Bazley against Temple for (μ⁻, μ⁻, ⁷Li)

With rounded mass ratios and Coulomb forces alone, (μ⁻, μ⁻, ⁷Li) has masses 1, 1 and 62 and charges −1, −1 and 3. In the 3D continuum (ħ = 1),
H = p₁²/2 + p₂²/2 + p₃²/124 + 1/r₁₂ − 3/r₁₃ − 3/r₂₃.
E is the bottom of the spectrum at zero total momentum, with no exchange symmetry imposed.

Final and intermediate bounds are rounded outwards (lower ones down, upper ones up). Gaps come from the printed bounds.

1. Bazley's projection. Dropping p₃²/124 leaves the masses 1 and 1 around a fixed centre. Without 1/r₁₂ the ground state is exp(−3r₁₃ − 3r₂₃), at −9/2 − 9/2 = −9, and the next level is 27/8 higher. That alone gives E ≥ −9. The bare ground state has ⟨r₁₂⟩ = 35/(16·3) = 35/48, so by Cauchy–Schwarz 1/r₁₂ is at least 1/(35/48) times its projector. That lifts this one state and leaves the next level where it is.
E ≥ −9 + min(1/(35/48), 27/8) = −267/35 ≥ −7.629. It also shows that H's second level is at least −5.625.

2. Unscreened exponents. For ψ = exp(−2.95r₁₃ − 2.95r₂₃),
Hψ/ψ = −219303/24800 − 3/(1240r₁₃) − 3/(1240r₂₃) + 1/r₁₂ − (3481/24800)·cos θ, with θ the angle at 3.
1/r₁₃ has mean and standard deviation 2.95, and 1/r₂₃ has 2.95; cos θ has mean 0 and variance 1/3. These are independent.
⟨1/r₁₂⟩ = 5·2.95/8 = 1.84375
⟨1/r₁₂²⟩ = 2·2.95²/3 ≈ 5.80167, so Var(1/r₁₂) ≈ 2.4023
⟨1/(r₁₂r₁₃)⟩ = ⟨1/(r₁₂r₂₃)⟩ = 3·2.95²/4 ≈ 6.52688, so each covariance is about 1.0878
⟨cos θ/r₁₂⟩ = 2.95/8 = 0.36875
H's mean is −219303/24800 − (3/1240)·2.95 − (3/1240)·2.95 + 1.84375, between −7.014 and −7.013, so E ≤ −7.013. Its variance, about ((3/1240)·2.95)² + ((3/1240)·2.95)² + (3481/24800)²/3 + 2.4023 − (3/620)·1.0878 − (3/620)·1.0878 − (3481/12400)·0.36875, is at most 2.295.
Temple's inequality, mean − variance/(second level − mean), gives E ≥ −7.014 − 2.295/(7.013 − 5.625) ≥ −8.668.

3. Screened exponents. For ψ = exp(−2.6r₁₃ − 2.6r₂₃),
Hψ/ψ = −10647/1550 − 111/(310r₁₃) − 111/(310r₂₃) + 1/r₁₂ − (169/1550)·cos θ.
1/r₁₃ has mean and standard deviation 2.6, and 1/r₂₃ has 2.6.
⟨1/r₁₂⟩ = 5·2.6/8 = 1.625
⟨1/r₁₂²⟩ = 2·2.6²/3 ≈ 4.50667, so Var(1/r₁₂) ≈ 1.8660
⟨1/(r₁₂r₁₃)⟩ = ⟨1/(r₁₂r₂₃)⟩ = 3·2.6²/4 = 5.07, so each covariance is about 0.845
⟨cos θ/r₁₂⟩ = 2.6/8 = 0.325
H's mean is −10647/1550 − (111/310)·2.6 − (111/310)·2.6 + 1.625, between −7.106 and −7.105, so E ≤ −7.105. Its variance, about ((111/310)·2.6)² + ((111/310)·2.6)² + (169/1550)²/3 + 1.8660 − (111/155)·0.845 − (111/155)·0.845 − (169/775)·0.325, is at most 2.323.
Temple's inequality gives E ≥ −7.106 − 2.323/(7.105 − 5.625) ≥ −8.676.

4. Retuned exponents, aimed at Temple's bound. For ψ = exp(−2.8r₁₃ − 2.8r₂₃),
Hψ/ψ = −6174/775 − 24/(155r₁₃) − 24/(155r₂₃) + 1/r₁₂ − (98/775)·cos θ.
1/r₁₃ has mean and standard deviation 2.8, and 1/r₂₃ has 2.8.
⟨1/r₁₂⟩ = 5·2.8/8 = 1.75
⟨1/r₁₂²⟩ = 2·2.8²/3 ≈ 5.22667, so Var(1/r₁₂) ≈ 2.1642
⟨1/(r₁₂r₁₃)⟩ = ⟨1/(r₁₂r₂₃)⟩ = 3·2.8²/4 = 5.88, so each covariance is about 0.98
⟨cos θ/r₁₂⟩ = 2.8/8 = 0.35
H's mean is −6174/775 − (24/155)·2.8 − (24/155)·2.8 + 1.75, between −7.084 and −7.083, so E ≤ −7.083. Its variance, about ((24/155)·2.8)² + ((24/155)·2.8)² + (98/775)²/3 + 2.1642 − (48/155)·0.98 − (48/155)·0.98 − (196/775)·0.35, is at most 1.850.
Temple's inequality gives E ≥ −7.084 − 1.850/(7.083 − 5.625) ≥ −8.353.

Result: −7.629 ≤ E ≤ −7.105. Relative to the trial state's total binding, 7.105, the gaps are 26.7% (no repulsion), 7.4% (Bazley), 22.0% (Temple, unscreened exponents), 22.1% (Temple, screened exponents) and 17.6% (Temple, retuned exponents). A large basis gives −7.160 (uncertified), 0.469 above the lower bound and 0.055 below the upper. By Eckart's inequality, the ground state's weight in exp(−2.6r₁₃ − 2.6r₂₃) is at least (7.105 − 5.625)/(7.629 − 5.625) ≥ 0.73.

Second case. With rounded mass ratios and Coulomb forces alone, (π⁻, π⁻, ⁷Li) has masses 1, 1 and 47 and charges −1, −1 and 3. In the 3D continuum (ħ = 1),
H = p₁²/2 + p₂²/2 + p₃²/94 + 1/r₁₂ − 3/r₁₃ − 3/r₂₃.

1. Bazley's projection. Dropping p₃²/94 leaves the masses 1 and 1 around a fixed centre. Without 1/r₁₂ the ground state is exp(−3r₁₃ − 3r₂₃), at −9/2 − 9/2 = −9, and the next level is 27/8 higher. That alone gives E ≥ −9. The bare ground state has ⟨r₁₂⟩ = 35/(16·3) = 35/48, so by Cauchy–Schwarz 1/r₁₂ is at least 1/(35/48) times its projector.
E ≥ −9 + min(1/(35/48), 27/8) = −267/35 ≥ −7.629. It also shows that H's second level is at least −5.625.

2. Unscreened exponents. For ψ = exp(−2.94r₁₃ − 2.94r₂₃),
Hψ/ψ = −259308/29375 + 3/(1175r₁₃) + 3/(1175r₂₃) + 1/r₁₂ − (21609/117500)·cos θ, with θ the angle at 3.
1/r₁₃ has mean and standard deviation 2.94, and 1/r₂₃ has 2.94; cos θ has mean 0 and variance 1/3. These are independent.
⟨1/r₁₂⟩ = 5·2.94/8 = 1.8375
⟨1/r₁₂²⟩ = 2·2.94²/3 = 5.7624, so Var(1/r₁₂) ≈ 2.3860
⟨1/(r₁₂r₁₃)⟩ = ⟨1/(r₁₂r₂₃)⟩ = 3·2.94²/4 = 6.4827, so each covariance is about 1.0805
⟨cos θ/r₁₂⟩ = 2.94/8 = 0.3675
H's mean is −259308/29375 + (3/1175)·2.94 + (3/1175)·2.94 + 1.8375, between −6.975 and −6.974, so E ≤ −6.974. Its variance, about ((3/1175)·2.94)² + ((3/1175)·2.94)² + (21609/117500)²/3 + 2.3860 + (6/1175)·1.0805 + (6/1175)·1.0805 − (21609/58750)·0.3675, is at most 2.274.
Temple's inequality, mean − variance/(second level − mean), gives E ≥ −6.975 − 2.274/(6.974 − 5.625) ≥ −8.661.

3. Screened exponents. For ψ = exp(−2.6r₁₃ − 2.6r₂₃),
Hψ/ψ = −8112/1175 − 81/(235r₁₃) − 81/(235r₂₃) + 1/r₁₂ − (169/1175)·cos θ.
1/r₁₃ has mean and standard deviation 2.6, and 1/r₂₃ has 2.6.
⟨1/r₁₂⟩ = 5·2.6/8 = 1.625
⟨1/r₁₂²⟩ = 2·2.6²/3 ≈ 4.50667, so Var(1/r₁₂) ≈ 1.8660
⟨1/(r₁₂r₁₃)⟩ = ⟨1/(r₁₂r₂₃)⟩ = 3·2.6²/4 = 5.07, so each covariance is about 0.845
⟨cos θ/r₁₂⟩ = 2.6/8 = 0.325
H's mean is −8112/1175 − (81/235)·2.6 − (81/235)·2.6 + 1.625, between −7.072 and −7.071, so E ≤ −7.071. Its variance, about ((81/235)·2.6)² + ((81/235)·2.6)² + (169/1175)²/3 + 1.8660 − (162/235)·0.845 − (162/235)·0.845 − (338/1175)·0.325, is at most 2.221.
Temple's inequality gives E ≥ −7.072 − 2.221/(7.071 − 5.625) ≥ −8.608.

4. Retuned exponents, aimed at Temple's bound. For ψ = exp(−2.78r₁₃ − 2.78r₂₃),
Hψ/ψ = −231852/29375 − 189/(1175r₁₃) − 189/(1175r₂₃) + 1/r₁₂ − (19321/117500)·cos θ.
1/r₁₃ has mean and standard deviation 2.78, and 1/r₂₃ has 2.78.
⟨1/r₁₂⟩ = 5·2.78/8 = 1.7375
⟨1/r₁₂²⟩ = 2·2.78²/3 ≈ 5.15227, so Var(1/r₁₂) ≈ 2.1334
⟨1/(r₁₂r₁₃)⟩ = ⟨1/(r₁₂r₂₃)⟩ = 3·2.78²/4 = 5.7963, so each covariance is about 0.96605
⟨cos θ/r₁₂⟩ = 2.78/8 = 0.3475
H's mean is −231852/29375 − (189/1175)·2.78 − (189/1175)·2.78 + 1.7375, between −7.050 and −7.049, so E ≤ −7.049. Its variance, about ((189/1175)·2.78)² + ((189/1175)·2.78)² + (19321/117500)²/3 + 2.1334 − (378/1175)·0.96605 − (378/1175)·0.96605 − (19321/58750)·0.3475, is at most 1.807.
Temple's inequality gives E ≥ −7.050 − 1.807/(7.049 − 5.625) ≥ −8.319.

Result: −7.629 ≤ E ≤ −7.071. Relative to the trial state's total binding, 7.071, the gaps are 27.3% (no repulsion), 7.9% (Bazley), 22.5% (Temple, unscreened exponents), 21.7% (Temple, screened exponents) and 17.6% (Temple, retuned exponents). A large basis gives −7.123 (uncertified). By Eckart's inequality, the ground state's weight in exp(−2.6r₁₃ − 2.6r₂₃) is at least (7.071 − 5.625)/(7.629 − 5.625) ≥ 0.72.

Third case. With rounded mass ratios and Coulomb forces alone, (K⁻, K⁻, ⁷Li) has masses 1, 1 and 13 and charges −1, −1 and 3. In the 3D continuum (ħ = 1),
H = p₁²/2 + p₂²/2 + p₃²/26 + 1/r₁₂ − 3/r₁₃ − 3/r₂₃.

1. Bazley's projection. Dropping p₃²/26 leaves the masses 1 and 1 around a fixed centre. Without 1/r₁₂ the ground state is exp(−3r₁₃ − 3r₂₃), at −9/2 − 9/2 = −9, and the next level is 27/8 higher. That alone gives E ≥ −9. The bare ground state has ⟨r₁₂⟩ = 35/(16·3) = 35/48, so by Cauchy–Schwarz 1/r₁₂ is at least 1/(35/48) times its projector.
E ≥ −9 + min(1/(35/48), 27/8) = −267/35 ≥ −7.629. It also shows that H's second level is at least −5.625.

2. Unscreened exponents. For ψ = exp(−2.79r₁₃ − 2.79r₂₃),
Hψ/ψ = −544887/65000 + 3/(650r₁₃) + 3/(650r₂₃) + 1/r₁₂ − (77841/130000)·cos θ, with θ the angle at 3.
1/r₁₃ has mean and standard deviation 2.79, and 1/r₂₃ has 2.79; cos θ has mean 0 and variance 1/3. These are independent.
⟨1/r₁₂⟩ = 5·2.79/8 = 1.74375
⟨1/r₁₂²⟩ = 2·2.79²/3 = 5.1894, so Var(1/r₁₂) ≈ 2.1487
⟨1/(r₁₂r₁₃)⟩ = ⟨1/(r₁₂r₂₃)⟩ = 3·2.79²/4 = 5.838075, so each covariance is about 0.97301
⟨cos θ/r₁₂⟩ = 2.79/8 = 0.34875
H's mean is −544887/65000 + (3/650)·2.79 + (3/650)·2.79 + 1.74375, between −6.614 and −6.613, so E ≤ −6.613. Its variance, about ((3/650)·2.79)² + ((3/650)·2.79)² + (77841/130000)²/3 + 2.1487 + (3/325)·0.97301 + (3/325)·0.97301 − (77841/65000)·0.34875, is at most 1.869.
Temple's inequality, mean − variance/(second level − mean), gives E ≥ −6.614 − 1.869/(6.613 − 5.625) ≥ −8.506.

3. Screened exponents. For ψ = exp(−2.5r₁₃ − 2.5r₂₃),
Hψ/ψ = −175/26 − 4/(13r₁₃) − 4/(13r₂₃) + 1/r₁₂ − (25/52)·cos θ.
1/r₁₃ has mean and standard deviation 2.5, and 1/r₂₃ has 2.5.
⟨1/r₁₂⟩ = 5·2.5/8 = 1.5625
⟨1/r₁₂²⟩ = 2·2.5²/3 ≈ 4.16667, so Var(1/r₁₂) ≈ 1.7253
⟨1/(r₁₂r₁₃)⟩ = ⟨1/(r₁₂r₂₃)⟩ = 3·2.5²/4 = 4.6875, so each covariance is about 0.78125
⟨cos θ/r₁₂⟩ = 2.5/8 = 0.3125
H's mean is −175/26 − (4/13)·2.5 − (4/13)·2.5 + 1.5625, between −6.707 and −6.706, so E ≤ −6.706. Its variance, about ((4/13)·2.5)² + ((4/13)·2.5)² + (25/52)²/3 + 1.7253 − (8/13)·0.78125 − (8/13)·0.78125 − (25/26)·0.3125, is at most 1.724.
Temple's inequality gives E ≥ −6.707 − 1.724/(6.706 − 5.625) ≥ −8.302.

4. Retuned exponents, aimed at Temple's bound. For ψ = exp(−2.63r₁₃ − 2.63r₂₃),
Hψ/ψ = −484183/65000 − 109/(650r₁₃) − 109/(650r₂₃) + 1/r₁₂ − (69169/130000)·cos θ.
1/r₁₃ has mean and standard deviation 2.63, and 1/r₂₃ has 2.63.
⟨1/r₁₂⟩ = 5·2.63/8 = 1.64375
⟨1/r₁₂²⟩ = 2·2.63²/3 ≈ 4.611267, so Var(1/r₁₂) ≈ 1.9094
⟨1/(r₁₂r₁₃)⟩ = ⟨1/(r₁₂r₂₃)⟩ = 3·2.63²/4 = 5.187675, so each covariance is about 0.86461
⟨cos θ/r₁₂⟩ = 2.63/8 = 0.32875
H's mean is −484183/65000 − (109/650)·2.63 − (109/650)·2.63 + 1.64375, between −6.688 and −6.687, so E ≤ −6.687. Its variance, about ((109/650)·2.63)² + ((109/650)·2.63)² + (69169/130000)²/3 + 1.9094 − (109/325)·0.86461 − (109/325)·0.86461 − (69169/65000)·0.32875, is at most 1.463.
Temple's inequality gives E ≥ −6.688 − 1.463/(6.687 − 5.625) ≥ −8.066.

Result: −7.629 ≤ E ≤ −6.706. Relative to the trial state's total binding, 6.706, the gaps are 34.2% (no repulsion), 13.8% (Bazley), 26.8% (Temple, unscreened exponents), 23.8% (Temple, screened exponents) and 20.3% (Temple, retuned exponents). A large basis gives −6.747 (uncertified). By Eckart's inequality, the ground state's weight in exp(−2.5r₁₃ − 2.5r₂₃) is at least (6.706 − 5.625)/(7.629 − 5.625) ≥ 0.53.